Weighted clusters for the spin-1 Heisenberg model on a bond-depleted simple cubic lattice, J = (1, 0.8, 0.4)

Spins 1 sit on an infinite simple cubic lattice with 1/6 of its bonds removed. Its 3D cell has four sites (A1, A2, B1, B2), and A1(1,0,0) is A1 shifted by (1,0,0) cells. Each cell's ten bonds form three symmetry classes:
class 1, J₁ = 1: A1–A1(1,0,0), A1–A1(0,1,0), A2–A2(1,0,0), A2–A2(0,1,0) (making sheets)
class 2, J₂ = 0.8: B1–B1(1,0,0), B2–B2(0,1,0) (making chains)
class 3, J₃ = 0.4: A1–B1, A1–B2, A2–B1, A2–B2(0,0,−1) (making chains)
H = Σ J Sᵢ·Sⱼ counts each bond once, with ħ = 1. Bound the ground-state energy per site, e.

Bounds are rounded outwards (lower ones down, upper ones up), and a tiny safety margin can shift even round values. Unless stated otherwise, gaps and percentages come from the printed numbers.

Let c₁, c₂, c₃ be the means of ⟨S·S⟩ over each class. Then e = c₁ + 0.4 c₂ + 0.4 c₃. Adding angular momenta shows 4c₁ ≥ −5 on a four-arm star (A1, A1(1,0,0), A1(−1,0,0), A1(0,1,0), A1(0,−1,0)) and 2c₂ + 2c₃ ≥ −5 on a four-arm star (B1, A1, A2, B1(1,0,0), B1(−1,0,0)). Multiplying by 0.25 and 0.2 and summing gives e ≥ −2.2500.

Any state bounds e from above. These repeat a unit along the given cell vectors, perhaps with commuting or disjoint gates on top, so that interval arithmetic can evaluate them on the infinite lattice.
optimized unit | repeated by | e ≤
eight unentangled spins | (1,1,0) (1,−1,0) (0,0,1) | −1.8 + 10⁻⁶
eight spins with 20 commuting gates exp(−iθSᶻSᶻ), one a bond, in local axes | (1,1,0) (1,−1,0) (0,0,1) | −2.0058
two 8-site clusters | (2,−2,0) (1,1,0) (1,−1,1) | −1.9158
two 8-site clusters joined by four 3-site and two 2-site gates | (2,0,0) (1,1,−1) (0,2,0) | −1.9874

For Anderson's cluster bound, spread one cell's total couplings, 4 for c₁, 1.6 for c₂ and 1.6 for c₃, over the matching terms in a cluster, to make an operator W. Averaged over its symmetry copies, ⟨W⟩ = 4e in the ground state, so e ≥ λ/4 for its lowest eigenvalue λ. The weights can be tuned, and other terms added with weights that cancel over equivalent places, since neither changes that average. These are five of 25 clusters tried with tuned weights, each the best trade-off of bound and simplicity in its size range, except IV, picked as a weaker contrast:
I, a square with one of its twelve neighbours: A1, B1, B1(1,0,0), A1(1,0,0), A1(−1,0,0)
II, a class-1 bond with four of its ten neighbours: A1, A1(1,0,0), B1, B1(1,0,0), A1(0,1,0), A1(0,−1,0)
III, a class-3 bond with six of its eight neighbours: A1, B1, A1(1,0,0), A1(−1,0,0), B1(1,0,0), B1(−1,0,0), A1(0,1,0), A1(0,−1,0)
IV, a class-2 bond with its six neighbours: B1, B1(1,0,0), B1(−1,0,0), B1(2,0,0), A1, A2, A1(1,0,0), A2(1,0,0)
V, a class-3 bond with its eight neighbours: A1, B1, A2, B2, A1(1,0,0), A1(−1,0,0), B1(1,0,0), B1(−1,0,0), A1(0,1,0), A1(0,−1,0)

The table has certified lower bounds on e, with the number of free weights in brackets. The gap is from a row's best bound to the best trial state's energy, relative to that energy's magnitude, 2.0058.
cluster | sites | bonds by class | equal weights | tuned weights | added pair terms | added four-site terms | gap | seconds
I | 5 | 2+1+2 | −2.5402 | −2.5211 (2) | −2.5188 (8) | −2.5188 (9) | 26% | 0.1
II | 6 | 3+1+2 | −2.3887 | −2.3714 (2) | −2.3713 (6) | none free | 18% | 0.2
III | 8 | 4+2+3 | −2.2680 | −2.2098 (2) | −2.1997 (8) | −2.1997 (10) | 9.7% | 0.7
IV | 8 | 2+3+4 | −2.7519 | −2.7390 (1) | −2.7312 (4) | −2.7312 (7) | 36% | 0.5
V | 10 | 4+2+5 | −2.2201 | −2.1732 (4) | −2.1571 (18) | not run | 7.5% | 18
On V, tuned weights close 22% of the gap from −2.2201 and added pair terms 7.5%. The 6 sites of II beat the 8 of IV by 0.3599.

Number the sites of V from 1 to 10. Each row's terms share its weight evenly.
for | terms | equal weight | mean in a ground state of that W | tuned weight
c₁ | 1–5, 1–6 | 2 | −1.209 | 2
c₁ | 1–9, 1–10 | 2 | −1.248 | 2
c₂ | 2–7, 2–8 | 1.6 | −1.394 | 1.6
c₃ | 1–2 | 0.32 | −0.829 | 1
c₃ | 1–4 | 0.32 | −0.920 | 0.5
c₃ | 2–3 | 0.32 | −1.097 | 0.2
c₃ | 5–7, 6–8 | 0.64 | −1.291 | −0.1
Equal weights let c₃ be −1.291 on 5–7 but −0.829 on the equivalent 1–2. Tuning gives these two terms the weights −0.050 and 1.0, and both means become −1.010 in a mixture of the tuned W's lowest states. For total Sᶻ = 0, 1, 2, 3, 4, W's lowest levels are −8.6940, −8.6940, −8.6940, −8.6170, −8.5006, and no other sector goes below the least of them. With these rounded weights, interval Cholesky factorization proves W ≥ −8.6940, so e ≥ −2.1735. The table's −2.1732 comes from a separate certificate, with the weights tuned to seven decimals.

That optimum still tells apart operators that the lattice makes equivalent. Added terms equalize the sets (a) and (b) in turn, each the best of up to four tried, using four of the 14 further free weights.
set | added terms | mean just before its turn | weight
(a) | S·S on 1–7, 1–8 | 0.954 | 0.62
(a) | S·S on 2–5, 2–6 | 0.886 | −1.19
(a) | S·S on 3–7, 3–8 | 0.960 | 0.09
(a) | S·S on 4–9, 4–10 | 0.989 | 0.48
(b) | S·S on 5–6 | 0.990 | −0.37
(b) | S·S on 9–10 | 1.000 | 0.37
The seven earlier weights are now 2.01, 1.99, 1.6, 1.01, 0.69, 0.21, −0.31. With this rounding, W ≥ −8.6296, so e ≥ −2.1574, a gain of 0.0161. With unrounded weights, the two steps bring 95% and 5% of the gain. The table's −2.1571 comes from a separate certificate, with all 18 free weights tuned to seven decimals.

The best lower bound is the table's entry for V with added pair terms, whose certificate isn't printed. So −2.1571 ≤ e ≤ −2.0058, which is 0.2058 to 0.3571 below the unentangled state's −1.8. Quantum Monte Carlo on 1600 sites at temperature 1/20 gives an uncertified −2.0389 ± 0.0004, 78% of the way from the lower bound to the upper.
uncertified mean | optimum of cluster V | best trial state | difference × coefficient in e
c₁ | −1.2011 | −1.1169 | 0.0842
c₂ | −1.3617 | −1.2363 | 0.0502
c₃ | −1.0281 | −0.9862 | 0.0168
The last column adds up to 0.1512, which differs from cluster V's gap of 0.1513 owing to rounding.

Retuning cluster III, without added terms, at other values of J₃ gives these bounds, beside its uncertified means:
J₃ | e ≥ | c₁ | c₂ | c₃
−0.2 | −1.9548 | −1.23 | −1.42 | 0.76
0 | −1.8501 | −1.25 | −1.50 | 0.00
0.2 | −1.9938 | −1.22 | −1.44 | −0.98
0.6 | −2.4562 | −1.16 | −1.31 | −1.29
0.8 | −2.7246 | −1.11 | −1.25 | −1.39
1.2 | −3.3094 | −1.03 | −1.13 | −1.53
Used as a trial state at another J₃, the original ground state has energy e + (c₃)(J₃ − 0.4), which can't be below that row's bound. Since e ≤ −2.0058, J₃ = 1.2 gives c₃ ≥ (−3.3094 + 2.0058)/0.8 ≥ −1.630 and J₃ = 0 gives c₃ ≤ (−1.8501 + 2.0058)/(−0.4) ≤ −0.389.